Solvable potentials from below for a quadratic-plus-quartic potential on the line

(a) A particle on the line has H = −d²/dx² + V with V = x⁴/2 + 4x² (ħ²/2m = 1). E₀ < E₁ < … are its levels among even states. Bound the first levels from below, each by its own solvable potential, and enclose the spacing E₁ − E₀.
(b) E₀ < E₁ < … are its levels among odd states. The rest is as in (a).

Bounds are rounded outwards (lower ones down, upper ones up). Percentages and bounds on E₁ − E₀ come from the rounded numbers as printed.

(a) By symmetry all formulas are written for x > 0.

By the min–max principle, V ≥ V₀ + C everywhere puts each level at least C above the matching level of V₀. The best V₀ can differ for each n.

Level n = 0. The harmonic potential V₀ = 625x²/144 has levels eₙ = (25/12)(4n + 1). Since
  V − V₀ + 49/800 = x⁴/2 − 49x²/144 + 49/800 = (1/2)(x² − 7/20)² + 7x²/720 ≥ 0
min–max gives E₀ ≥ 25/12 − 49/800 = 4853/2400.

Level n = 1. The harmonic potential V₀ = 81x²/16 has levels eₙ = (9/4)(4n + 1). Since
  V − V₀ + 17/30 = x⁴/2 − 17x²/16 + 17/30 = (1/2)(x² − 17/16)² + 17/7680 ≥ 0
min–max gives E₁ ≥ 45/4 − 17/30 = 641/60.

Level n = 2. The harmonic potential V₀ = 25x²/4 has levels eₙ = (5/2)(4n + 1). Since
  V − V₀ + 81/32 = x⁴/2 − 9x²/4 + 81/32 = (1/2)(x² − 9/4)² ≥ 0
min–max gives E₂ ≥ 45/2 − 81/32 = 639/32.

Upper bounds. The eigenvalues of H on any two-dimensional subspace, its Ritz values, lie above E₀ and E₁ in turn. Take φ = e^(−7x²/6) and the orthogonal χ = (x² − 3/14)φ. Matrix elements are taken as (g, Hh) = ∫(g′h′ + Vgh). Averaging over the normalized φ², ⟨xⁿ⁺²⟩/⟨xⁿ⟩ = 3(n + 1)/14, so ⟨x²⟩ = 3/14, ⟨x⁴⟩ = 27/196, ⟨x⁶⟩ = 405/2744 and ⟨x⁸⟩ = 1215/5488. Then
  (φ, Hφ) = ⟨x⁴/2 + 85x²/9⟩ = 27/392 + 85/42 = 2461/1176
  (φ, Hχ) = ⟨x⁶/2 + 2353x⁴/252 − 281x²/42⟩ = 405/5488 + 7059/5488 − 281/196 = −101/1372
  (χ, Hχ) = ⟨x⁸/2 + 1163x⁶/126 − 15709x⁴/1176 + 1261x²/196⟩ = 1215/10976 + 52335/38416 − 141381/76832 + 3783/2744 = 38859/38416
  ‖χ‖² = ⟨x⁴ − 3x²/7 + 9/196⟩ = 27/196 − 9/98 + 9/196 = 9/98
The Ritz values solve (E − 2461/1176)(E − 12953/1176) = 10201/172872, so E₀ ≤ 367/56 − √((2623/588)² + 10201/172872) < 2.087 and E₁ ≤ 367/56 + √((2623/588)² + 10201/172872) < 11.022.

So 2.022 ≤ E₀ ≤ 2.087 and 10.683 ≤ E₁ ≤ 11.022, which gives 8.596 ≤ E₁ − E₀ ≤ 9.000. Numerically (not certified) the levels are 2.0854, 11.0120 and 20.9146, so the lower bounds 2.022, 10.683 and 19.968 miss by 0.71%, 3.7% and 11% of the first spacing.

(b) Writing ψ = xf(|x|) makes f a radial function in 3 dimensions, with ∇²f = f″ + 2f′/x and weight x². Below, x stands for |x|.

Level n = 0. The harmonic potential V₀ = 121x²/25 has levels eₙ = (11/5)(4n + 3). Since
  V − V₀ + 9/25 = x⁴/2 − 21x²/25 + 9/25 = (1/2)(x² − 21/25)² + 9/1250 ≥ 0
min–max gives E₀ ≥ 33/5 − 9/25 = 156/25.

Level n = 1. The harmonic potential V₀ = 49x²/9 has levels eₙ = (7/3)(4n + 3). Since
  V − V₀ + 169/162 = x⁴/2 − 13x²/9 + 169/162 = (1/2)(x² − 13/9)² ≥ 0
min–max gives E₁ ≥ 49/3 − 169/162 = 2477/162.

Level n = 2. The harmonic potential V₀ = 25x²/4 has levels eₙ = (5/2)(4n + 3). Since
  V − V₀ + 81/32 = x⁴/2 − 9x²/4 + 81/32 = (1/2)(x² − 9/4)² ≥ 0
min–max gives E₂ ≥ 55/2 − 81/32 = 799/32.

Upper bounds. Take φ = e^(−5x²/4) and the orthogonal χ = (x² − 3/5)φ. Averaging over the normalized φ², ⟨xⁿ⁺²⟩/⟨xⁿ⟩ = (n + 3)/5, so ⟨x²⟩ = 3/5, ⟨x⁴⟩ = 3/5, ⟨x⁶⟩ = 21/25 and ⟨x⁸⟩ = 189/125. Then
  (φ, Hφ) = ⟨x⁴/2 + 41x²/4⟩ = 3/10 + 123/20 = 129/20
  (φ, Hχ) = ⟨x⁶/2 + 199x⁴/20 − 223x²/20⟩ = 21/50 + 597/100 − 669/100 = −3/10
  (χ, Hχ) = ⟨x⁸/2 + 193x⁶/20 − 553x⁴/25 + 1369x²/100⟩ = 189/250 + 4053/500 − 1659/125 + 4107/500 = 951/250
  ‖χ‖² = ⟨x⁴ − 6x²/5 + 9/25⟩ = 3/5 − 18/25 + 9/25 = 6/25
The Ritz values solve (E − 129/20)(E − 317/20) = 3/8, so E₀ ≤ 223/20 − √((47/10)² + 3/8) < 6.42 and E₁ ≤ 223/20 + √((47/10)² + 3/8) < 15.89.

So 6.24 ≤ E₀ ≤ 6.42 and 15.29 ≤ E₁ ≤ 15.89, which gives 8.87 ≤ E₁ − E₀ ≤ 9.65. Numerically (not certified) the levels are 6.408, 15.857 and 26.166, so the lower bounds 6.24, 15.29 and 24.96 miss by 1.8%, 6.0% and 13% of the first spacing.